Metropolis dynamics of an Ising chain with second-neighbour coupling

Each site of an infinite chain has a spin + or −. A configuration's weight has a factor 1/3 for each pair of equal neighbours and 2/3 for each equal pair at distance 2. Each site flips at the rate min(1, new weight/old weight). Bound the generator's gap Δ in equilibrium.

All bounds are rounded outwards (lower ones down, upper ones up), and the certificate's g − Σa is rounded down. The percentage width comes from the printed bounds, as does the percentage after “at least”, which is rounded down.

Minus the generator is H = Σhᵢ, where hᵢ flips site i (the dot), and is a projector times the sum g of its two rates:
context | + → − | − → + | g
++·++ | 1 | 4/81 | 85/81
++·+− −+·++ | 1 | 1/9 | 10/9
++·−+ +−·++ | 1 | 4/9 | 13/9
++·−− +−·+− −+·−+ −−·++ | 1 | 1 | 2
+−·−+ | 1/4 | 1 | 5/4
+−·−− −−·−+ | 1/9 | 1 | 10/9
−+·+− | 1 | 1/4 | 5/4
−+·−− −−·+− | 4/9 | 1 | 13/9
−−·−− | 4/81 | 1 | 85/81

Path coupling gives Δ ≥ κ if a one-site difference between two copies always heals faster, by κ, than it spreads. It spreads to a neighbour at the difference of that neighbour's two flip rates. The worst contexts, one for each net rate:
context | healing rate | spreading rates at offsets −2,−1,1,2 | net
++−−·+−+− | 13/9 | 5/9, 5/9, 8/9, 5/36 | −25/36
++−−·−++− | 10/9 | 5/9, 0, 8/9, 5/9 | −8/9
++−+·+−−+ | 5/4 | 5/81, 3/4, 8/9, 5/9 | −163/162
+++−·−++− | 5/4 | 0, 8/9, 8/9, 5/9 | −13/12
+−−+·+−−+ | 5/4 | 5/9, 8/9, 8/9, 5/9 | −59/36
So it fails.

On 2 free sites (in parentheses) between fixed ones, the slowest blocks of H are
++(++,+−,−+,−−)++ (and 1 more with this spectrum): [[162,−81,−81,0], [−4,85,0,−81], [−4,0,85,−81], [0,−36,−36,72]]/81, characteristic polynomial x(81x − 85)(729x² − 2871x + 2786), eigenvalues 0, 85/81, 1.73, 2.21
++(++,+−,−+,−−)−+ (and 3 more with this spectrum): [[72,−36,−36,0], [−16,52,0,−36], [−4,0,13,−9], [0,−36,−36,72]]/36, characteristic polynomial x(x − 2)(324x² − 1233x + 754), eigenvalues 0, 0.765, 2, 3.04
++(++,+−,−+,−−)−− (and 1 more with this spectrum): [[18,−9,−9,0], [−9,18,0,−9], [−1,0,2,−1], [0,−9,−9,18]]/9, characteristic polynomial x(x − 2)(9x² − 38x + 24), eigenvalues 0, (19 − √145)/9, 2, (19 + √145)/9
+−(++,+−,−+,−−)+− (and 1 more with this spectrum): [[72,−36,−36,0], [−9,18,0,−9], [−16,0,32,−16], [0,−36,−36,72]]/36, characteristic polynomial x(x − 2)(18x² − 61x + 33), eigenvalues 0, (61 − √1345)/36, 2, (61 + √1345)/36

On 3 free sites, the slowest blocks of H are
++(+++,++−,+−+,+−−,−++,−+−,−−+,−−−)+− (and 3 more with this spectrum): [[972,−324,−324,0,−324,0,0,0], [−36,684,0,−324,0,−324,0,0], [−16,0,664,−324,0,0,−324,0], [0,−144,−324,792,0,0,0,−324], [−16,0,0,0,664,−324,−324,0], [0,−36,0,0,−81,198,0,−81], [0,0,−144,0,−144,0,432,−144], [0,0,0,−324,0,−324,−324,972]]/324, eigenvalues 0, 0.641, 1.25, 2.13, 2.42, …
+−(+++,++−,+−+,+−−,−++,−+−,−−+,−−−)−+ (and 1 more with this spectrum): [[972,−324,−324,0,−324,0,0,0], [−144,612,0,−144,0,−324,0,0], [−81,0,243,−81,0,0,−81,0], [0,−324,−324,684,0,0,0,−36], [−144,0,0,0,612,−324,−144,0], [0,−324,0,0,−324,664,0,−16], [0,0,−324,0,−324,0,684,−36], [0,0,0,−324,0,−324,−324,972]]/324, eigenvalues 0, 0.630, (18 − √37)/9, 2.18, 2.67, …

A short certificate, checked exactly, is M = 0.5{h₁,h₂} + 0.5{h₂,h₃} + {h₁,h₃} + ΣᵢΣ_P aᵢ(P) g(P) Pᵢ ≥ 0, where h = Σg(P) P, with one projector P for each context:
context | g | a₁, a₂, a₃ | g − Σa
++·++, −−·−− | 85/81 | 0, 0.5, −0.01 | 0.559
++·+− | 10/9 | 0.13, 0.3, 0.13 | 0.551
++·−+, −−·+− | 13/9 | 0.16, 0.18, 0.55 | 0.554
++·−− | 2 | 0.5, 0.5, 0.45 | 0.55
+−·++, −+·−− | 13/9 | 0.55, 0.18, 0.16 | 0.554
+−·+−, −+·−+ | 2 | 0.4, 0.65, 0.4 | 0.55
+−·−+, −+·+− | 5/4 | 0, 0.7, 0 | 0.55
+−·−−, −+·++ | 10/9 | 0.14, 0.29, 0.13 | 0.551
−−·++ | 2 | 0.48, 0.5, 0.47 | 0.55
−−·−+ | 10/9 | 0.15, 0.29, 0.12 | 0.551
The anticommutators have total weight 1 at each distance up to 2, as in H², and farther terms commute and have products ≥ 0. So the translates of M add up to at most H² − 0.55H, and Δ ≥ 0.55.

The transfer matrix on ++, +−, −+, −− is [[2,9,0,0], [0,0,6,3], [3,6,0,0], [0,0,9,2]]/9. From (27x² + 12x + 5)(27x² − 24x − 5) = 0 its top eigenvalue is (4 + √31)/9, with left vector (1, 2.523, 2.523, 1) and right (1, 0.8409, 0.8409, 1). Unrounded, these give P(+++) = 0.033, P(++−) = 0.127, P(+−+) = 0.213, P(+−−) = 0.127, P(−++) = 0.127, P(−+−) = 0.213, P(−−+) = 0.127, P(−−−) = 0.033.

Upper bounds. A test function Σₓe^(ikx)uₓ gives Δ ≤ f/S, its Dirichlet form over its variance, per site. Below, [w] is 1 where the string w occurs and 0 elsewhere. For u = spin at k = 2π/3, f sums probability × rate × |change|² over one direction of each move that contributes: ++(−→+)++ 0.02963 × 4/81 × 4; ++(−→+)+− 0.04983 × 1/9 × 4; ++(−→+)−+ 0.03737 × 4/9 × 4; ++(−→+)−− 0.009877 × 1 × 4; −+(−→+)++ 0.04983 × 1/9 × 4; −+(−→+)+− 0.08380 × 1/4 × 4; −+(−→+)− 0.07946 × 1 × 4; −(−→+)− 0.03349 × 1 × 4; +−(−→+)++ 0.03737 × 4/9 × 4; +−(−→+)+− 0.06285 × 1 × 4; −−(−→+)+ 0.02649 × 1 × 4. S is the Fourier sum of the covariances at all distances, and both come from unrounded values. The best few distinct bounds from each length of string, with k the best multiple of π/2 or π/3 for each u:
u | mean | covariance at distance 0, 1, … | k | S | f | Δ ≤
spin | 0 | 1.00, −0.359, −0.0137 | 2π/3 | 1.5377 | 1.1155 | 0.726
[++] | 0.160 | 0.135, 0.00782, −0.0187 | 2π/3 | 0.1575 | 0.2454 | 1.56
[+−] | 0.340 | 0.224, −0.115, 0.0182 | π | 0.457 | 0.491 | 1.08
[++−] | 0.127 | 0.111, −0.0161, −0.0161 | 2π/3 | 0.160 | 0.277 | 1.74
[+−+] | 0.213 | 0.168, −0.0454, 0.0384 | π | 0.3331 | 0.2873 | 0.863
[+−+−] | 0.134 | 0.116, −0.0179, 0.0347, −0.0179 | π | 0.257 | 0.288 | 1.13
Optimizing u on 3, 4, 5, 7, 9 sites (4, 8, 16, 64, 256 parameters, 0.7 s) gives Δ ≤ 0.671, 0.6553, 0.6505, 0.6499, 0.6499 at k = 37π/48.

Lower bounds. Let εₘ be the least nonzero level of m consecutive terms with the worst fixed boundary. Terms more than 2 apart commute, so their products are ≥ 0, and ‖h‖ ≤ 2. Squaring the block and adding its translates, as Knabe did, then gives Δ ≥ (mεₘ − 2² × 2)/(m − 2), which no length below makes positive. More flexibly, a semidefinite program makes Σᵢⱼhᵢhⱼ/(m − |i − j|) − γΣhᵢ/m + Y⊗1 − 1⊗Y ≥ 0 on the block, where Y acts on the excited states of m − 1 terms, within each class of strings that they connect. Over all translates Y cancels and only distant products are missing, so H² ≥ γH and Δ ≥ γ.
m | largest matrix | εₘ ≥ | that boundary | unknowns in Y | γ | seconds
3 | 8 | 0.6300 | +−…−+ | 96 | 0.593 | 0.09
4 | 16 | 0.6399 | ++…−− | 448 | 0.628 | 0.2
5 | 32 | 0.6527 | ++…++ | 1920 | 0.6461 | 3
6 | 64 | 0.6686 | ++…−− | – | not run | 0.04
7 | 128 | 0.6705 | +−…+− | – | not run | 0.1
8 | 256 | 0.6651 | +−…−+ | – | not run | 0.8

What mattered at m = 5. Each version of that inequality is limited by a worst block state (uncertified), whose products at distance 0, 1, … add up to about the best γ, in units of its energy. With Y = 0 it has 19, 30, 2, 30, 19% of its energy on successive terms (averaged over degenerate states), whereas Y forces equal shares.
version | % of its energy in the leading contexts | products by distance | γ
Y = 0 | +−·−+: 17.2, −+·+−: 17.2, +−·+−: 13.4, −+·−+: 13.4, the rest: 38.8 | 1.521, −0.834, −0.193, 0.005, 0.0002 | 0.499
no products beyond distance 2 | +−·+−: 15, −+·−+: 15, +−·−+: 15, −+·+−: 15, the rest: 40 | 1.550, −0.963, 0.024 | 0.611
full | +−·+−: 17, −+·−+: 17, +−·−+: 13, −+·+−: 13, the rest: 40 | 1.576, −0.968, 0.013, 0.018, 0.007 | 0.6461

So 0.6461 ≤ Δ ≤ 0.6499, a width of 0.58% of the upper bound. The level ε₈ exceeds Δ by at least 2.3%.